Density-matrix conditions for an 11-site piece of the triangular lattice in the attractive Hubbard model

The sites, with one orbital each, lie on a triangular grid:

   1
 2   3   4       5
       6   7   8   9
            10
          11

The 15 nearest-neighbour bonds are 1–2–3–4, 6–7–8–9, 10–11, 1–3, 3–6, 4–6, 4–7, 5–8, 5–9, 7–10 and 8–10. The Hamiltonian is H = −t Σ hᵢⱼ + U Σ nᵢ↑nᵢ↓, where hᵢⱼ = Σσ (c†ᵢσ cⱼσ + h.c.) hops along a bond. Here t = −1 and U = −6, so energies are in units of |t|.

We bound E₀, the lowest energy of this finite lattice model with six electrons and any spin, by minimizing ⟨H⟩ under conditions that every two-electron density matrix obeys. The dual solutions are verified in interval arithmetic.

Bounds are rounded outwards (lower ones down, upper ones up). Gaps, gains and their percentages come from the printed numbers, and those marked ≤ are rounded up.

The one-electron levels are −2.050, −1.674, −1.179, −1 (three times), −0.089, 1, 1.492, 2.398 and 3.101, so six free electrons close a shell below a gap of 0.179. The best determinant found gives E₀ ≤ −20.983 and a Lanczos vector of spin 0 over 27,225 determinants gives E₀ ≤ −21.934, a correlation energy of 0.951.

Averaged over spin rotations and the eight permutations of the sites that preserve H, the one- and two-electron density matrices have 1447 distinct entries, which fix ⟨H⟩ and are tied by ⟨Σnᵢ⟩ = 6 and ⟨c†c(Σnᵢ − 6)⟩ = 0. Condition D asks for ⟨A†A⟩ ≥ 0 for every combination A of products cc, which gives blocks of 66 singlet and 55 triplet pairs. Alone, it lets all 15 electron pairs take the ground state of two electrons with the one-body terms divided by 5. That energy is at least −6.0815 for a singlet and −0.7449 for a triplet, so E₀ ≥ 15×(−6.0815) = −91.2225.

Q does the same for c†c†, and G for c†c less a constant, with 121 charge and 121 spin operators. T1 and T2 ask for ⟨A†A + AA†⟩ ≥ 0 with A made of ccc or of c†cc, in which three-electron terms cancel. Here their terms lie on at most two sites or on one of the 21 connected triples. Symmetry splits the blocks further.

conditions | largest block | seconds | E₀ ≥ | gap/correlation energy
DQ | 39 | 1.8 | −91.169 | 7280%
DG | 67 | 4.2 | −22.205 | 28%
DQG | 67 | 4.7 | −22.195 | 27%
DQG + T1 | 81 | 5.8 | −22.183 | 26%
DQG + T2 terms within a bond | 67 | 4.4 | −22.187 | 27%
DQG + T2 terms on any two sites | 185 | 5.7 | −22.076 | 15%
DQG + T1 + T2 | 251 | 11 | −22.010 | 8.0%

The optima found violate the missing conditions by these lowest eigenvalues, for A with a unit vector of coefficients over distinct products of spin orbitals.

optimum | Q (singlet, triplet) | G (charge, spin) | T1 (spin ½, 3/2) | T2 (spin ½, 3/2)
D | −0.64, −0.58 | −3.0, −4.0 | −1.0, −0.92 | −4.0, −4.0
DQ | imposed | −2.0, −2.1 | −0.41, −0.36 | −2.0, −2.0
DG | −0.056, ≥ 0 | imposed | −0.075, −0.0099 | −0.096, −0.028
DQG | imposed | imposed | −0.053, −0.011 | −0.078, −0.028
DQG + T1 | imposed | imposed | imposed | −0.054, −0.026

A most violated T2 operator at the DQG optimum has 5%, 78% and 17% of its weight on one, two and three sites. Of the 0.185 that T1 and T2 gain together, T1 alone brings 6% and T2 within bonds 4%. Taking one block out of DQG lowers its unrounded bound by 68.560 for G's spin block, 0.088 for D's singlets, 0.018 for G's charge block, 0.010 for Q's singlets and 0.002 for D's triplets, and by under 0.001 for Q's triplets. Some of the uncertified optimal moments compare with the symmetry-averaged trial state's as follows.

moment | DQ | DQG | all five | trial state
⟨n₁⟩ | 0.240 | 0.181 | 0.196 | 0.178
⟨n₃⟩ | 0.876 | 1.069 | 1.135 | 1.201
⟨n₄⟩ | 0.793 | 0.513 | 0.478 | 0.424
⟨n₅⟩ | 0.239 | 0.192 | 0.183 | 0.149
⟨n₇⟩ | 0.839 | 0.967 | 1.000 | 1.056
⟨n₁↑n₁↓⟩ | 0.592 | 0.074 | 0.079 | 0.071
⟨n₃↑n₃↓⟩ | 2.164 | 0.474 | 0.504 | 0.537
⟨n₄↑n₄↓⟩ | 1.960 | 0.217 | 0.198 | 0.173
⟨n₅↑n₅↓⟩ | 0.591 | 0.077 | 0.073 | 0.057
⟨n₇↑n₇↓⟩ | 2.069 | 0.412 | 0.422 | 0.447
⟨h₁₂⟩ | −0.053 | −0.040 | −0.045 | −0.024
⟨h₁₃⟩ | −0.123 | −0.444 | −0.475 | −0.491
⟨h₃₄⟩ | −0.193 | −0.566 | −0.555 | −0.538
⟨h₄₆⟩ | −0.174 | −0.164 | −0.156 | −0.125
⟨h₄₇⟩ | −0.187 | −0.510 | −0.494 | −0.470
⟨S₁·S₂⟩ | −0.003 | −0.003 | −0.003 | −0.003
⟨S₁·S₃⟩ | −0.007 | −0.019 | −0.021 | −0.022
⟨S₃·S₄⟩ | −0.011 | −0.023 | −0.024 | −0.024
⟨S₄·S₆⟩ | −0.010 | −0.009 | −0.009 | −0.009
natural occupation 2 | 0.954 | 1.532 | 1.508 | 1.554
natural occupation 3 | 0.898 | 1.174 | 1.258 | 1.352
natural occupation 4 | 0.880 | 0.594 | 0.556 | 0.486
natural occupation 5 | 0.676 | 0.317 | 0.329 | 0.354

As the electron number N varies, the first three rungs give these lower bounds.

N | best determinant | trial spin | E₀ ≤ | DQ | DG | DQG | last gap/correlation energy
2 | −7.14404 | 0 | −7.53132 | −7.53133 | −7.53133 | −7.53133 | ≤0.01%
3 | −9.181 | 1/2 | −9.541 | −19.368 | −11.246 | −11.246 | 474%
4 | −14.241 | 0 | −14.838 | −37.288 | −14.942 | −14.942 | 17%
5 | −16.038 | 1/2 | −16.768 | −61.227 | −18.606 | −18.603 | 251%
6 | −20.983 | 0 | −21.934 | −91.169 | −22.205 | −22.195 | 27%
7 | −22.598 | 1/2 | −23.768 | −127.114 | −25.749 | −25.727 | 167%
8 | −27.319 | 0 | −28.726 | −169.064 | −29.237 | −29.199 | 34%